Temple and Schur bounds for Fe₃ as a sulfide-bridged linear trimer

Site 1 is Fe³⁺ (s = 5/2); sites 2, 3 are Fe²⁺ (s = 2). H = Σ J Sᵢ·Sⱼ over 3 bonds (model values, cm⁻¹):
J = 150 on 1–2
J = 130 on 2–3
J = 100 on 1–3
Bound E(S), the lowest energy of total spin S, and find the ground state's spin.

Bounds are rounded outwards (lower ones down, upper ones up), and the squared elements w and the terms of Schur's sum are rounded up. Errors and differences come from the printed numbers.

With S(…) summing spins, H is H₀ = 100 S₁·S₃ + 150 S(1,3)·S₂ plus V = −20 S₂·S₃. If S(1,3) has spin a, H₀ has Kambe's levels ε = −25 a(a+1) + 75 S(S+1) − 1187.5. Also −20 S₂·S₃ ≥ −20×2×2 = −80.

By Weyl, a sector's nth level is at least its nth ε − 80; ρ is this bound for n = 2. Its first Kambe state has ⟨H⟩ = η ≥ E, where each bond of V adds J × projection factors × the dot product of the groups it joins. V's squared elements w to other states follow from 6j symbols, and only nonzero ones are listed. Temple gives E ≥ η − Σw/(ρ − η) if η < ρ. The Schur complement gives E ≥ L if L < ρ and Σ w/(ε − 80 − L) ≤ η − L.

S = 3/2, 4 multiplets: a = 7/2 at ε = −1300, 5/2 at −1125, 3/2 at −1000, 1/2 at −925.
  η = −1300 − 20×(26/63)×(−9) = −8580/7, between −1225.715 and −1225.714, and ρ = −1205.
  To a = 5/2 at −1125: w = 20²×108/49 < 881.7
  Temple: E ≥ −1225.715 − 881.7/20.714 ≥ −1268.29.
  Schur: L = −1246.81 works, as 881.7/41.81 ≤ 21.089 ≤ 21.095.

S = 1/2, 2 multiplets: a = 5/2 at ε = −1350, 3/2 at −1225.
  η = −1350 − 20×(12/35)×(−7) = −1302, and ρ = −1305.
  To a = 3/2 at −1225: w = 20²×36/25 = 576
  Temple fails, as η ≥ ρ.
  Schur: L = −1327.55 works, as 576/22.55 ≤ 25.544 ≤ 25.55.

S = 5/2, 5 multiplets: a = 9/2 at ε = −1150, 7/2 at −925, 5/2 at −750, 3/2 at −625, …
  η = −1150 − 20×(4/9)×(−11) = −9470/9, between −1052.223 and −1052.222, and ρ = −1005.
  To a = 7/2 at −925: w = 20²×125/81 < 617.3
  Temple: E ≥ −1052.223 − 617.3/47.222 ≥ −1065.30.
  Schur: L = −1062.89 works, as 617.3/57.89 ≤ 10.664 ≤ 10.667.

Diagonalization certifies −1232.1908 ≤ E(3/2) ≤ −1232.1907. Errors from that upper end, relative to η − E ≈ −1225.714 + 1232.1907 = 6.4767, with Schur and Ritz keeping the lowest Kambe states exactly:
  Weyl: ≥ −1380 (2282%)
  Temple: ≥ −1268.29 (557%)
  1 state: ≥ −1246.81 (226%), ≤ −1225.714 (100%)
  2 states: ≥ −1232.40 (3.2%), ≤ −1231.81 (5.9%)
  3 states: ≥ −1232.1940 (0.051%), ≤ −1232.173 (0.27%)

For other spins Weyl gives E(7/2) ≥ −705 from a = 9/2, E(9/2) ≥ −30 from a = 9/2, E(11/2) ≥ 795 from a = 9/2, and no less for the rest. So S = 1/2 is lowest, by between −1232.1908 + 1302 = 69.8092 and −1232.1907 + 1327.55 = 95.3593 cm⁻¹.